Rydberg blockade on a king's graph with vacancies (13 atoms), at detuning Δ = 1

13 atoms sit on a square grid of spacing 1 (dots are empty):
  1  2  3  4
  5  6  7  .
  8  9  . 10
 11  . 12 13
A radius of 1.6 blockades 26 pairs. No such pair may be doubly excited. In units of half the Rabi frequency, H = −Σ σˣᵢ − Δk on the allowed configurations, where k counts excited atoms and Δ = 1. Bound the lowest energy E₀.

Bounds, including those on Hψ/ψ, ⟨k⟩ and the cliques' levels, are rounded outwards (lower ones down, upper ones up). Widths come from the printed bounds.

Keeping the blockade only inside the cliques {1,2,5,6}, {3,4,7}, {8,9,11}, {10,12,13} enlarges the space, which can only lower the energy. Each clique is then a superatom whose drive grows as √size, with lowest level −(1 + √(1 + 4×4))/2 > −2.562 and −(1 + √(1 + 4×3))/2 > −2.303, so E₀ ≥ −2.562 − 3×2.303 = −9.471.

Off-diagonal elements are ≤ 0, so E₀ ≥ min Hψ/ψ for any ψ > 0 (Barta). The N(k) configurations with k excitations leave at most F(k) atoms free to be excited. Take ψ = 0.75ᵏ. Then Hψ/ψ (last column) is lowest for an excited set that leaves the most free:
k | N | such a set | its free atoms | F | −k/0.75 − k − 0.75F ≥
0 | 1 | {} | {1…13} | 13 | −9.75
1 | 13 | {4} | {1,2,5,6,8…13} | 10 | −9.84
2 | 52 | {4,10} | {1,2,5,6,8,9,11} | 7 | −9.92
3 | 79 | {4,10,11} | {1,2,5,6} | 4 | −10
4 | 39 | {1,3,8,10} | {} | 0 | −9.34
So this ψ gives E₀ ≥ −10.00. From above, ψ = 0.8ᵏ weights the rows by N×0.64ᵏ ≈ 1, 8.32, 21.3, 20.7, 6.54. The unrounded weights give ⟨k⟩ ≥ 2.405, so E₀ ≤ −(1 + 2/0.8)⟨k⟩ ≤ −8.41.

Now let ψ be any function of k. Barta gives E₀ ≥ −9.83 if every ratio r(k) = ψ(k+1)/ψ(k) has F(k)r(k) ≤ 9.83 − k − k/r(k−1). Rounding each down:
  r(0) = 9.83/13 → 0.756
  r(1) = (9.83 − 1 − 1/0.756)/10 → 0.75
  r(2) = (9.83 − 2 − 2/0.75)/7 → 0.737
  r(3) = (9.83 − 3 − 3/0.737)/4 → 0.689
and finally 9.83 − 4 − 4/0.689 ≈ 0.024 ≥ 0. This is a tridiagonal eigenproblem with squared off-diagonals (k+1)F(k) = 13, 20, 21, 16. Rayleigh's upper bound replaces F(k) by its mean (k+1)N(k+1)/N(k), giving 13, 2²×52/13 ≈ 16.0, 3²×79/52 ≈ 13.7, 4²×39/79 ≈ 7.90.

Or each excited atom brings its own factor:
atoms | neighbours | factor | true occupation ≈
4, 11 | 4: {3,7} | 0.85 | 0.42
13 | 13: {10,12} | 0.77 | 0.26
1 | 1: {2,5,6} | 0.76 | 0.33
10, 12 | 10: {7,12,13} | 0.77 | 0.19
3, 8 | 3: {2,4,6,7} | 0.71 | 0.15
2, 5 | 2: {1,3,5,6,7} | 0.64 | 0.11
7, 9 | 7: {2,3,4,6,9,10} | 0.71 | 0.07
6 | 6: {1,2,3,5,7,8,9} | 0.56 | 0.05
Of the 184 configurations, none is worse than the first of these three:
  {2,4,8} excited, {10,12,13} free: −3 − 1/0.64 − 1/0.85 − 1/0.71 − 3×0.77 ≥ −9.458
  none excited, all free: −0.76 − 2×0.64 − 4×0.71 − 2×0.85 − 0.56 − 3×0.77 ≥ −9.450
  {4,6,11} excited, {10,12,13} free: −3 − 2/0.85 − 1/0.56 − 3×0.77 ≥ −9.449
So E₀ ≥ −9.458, against −10.00 with one factor.

Barta's and Rayleigh's bounds, each optimized separately, with parameters counted after symmetry and widths relative to the 4.708 that driving provably gains below −4:
  ψ(k), from the two tridiagonal eigenvalues (4 parameters): [−9.8221, −8.4422], 29%
  a factor per excited atom (8 parameters): [−9.4433, −8.6655], 17%
  × a function of k (11 parameters): [−9.3170, −8.6690], 14%
  × a factor per free atom (16 parameters): [−8.9068, −8.7052], 4.3%
  × pair factors at distance 2 in the blockade graph (28 parameters): [−8.8334, −8.7061], 2.7%
  eigenvector (all 184 configurations): [−8.7081, −8.7080]

Eigenvectors also give E₀ ≥ −8.1006 at Δ = 0.75 and −9.3541 at 1.25. By concavity in Δ, the ground state's ⟨k⟩ lies between 4(8.708 − 8.1006) = 2.4296 and 4(9.3541 − 8.708) = 2.5844.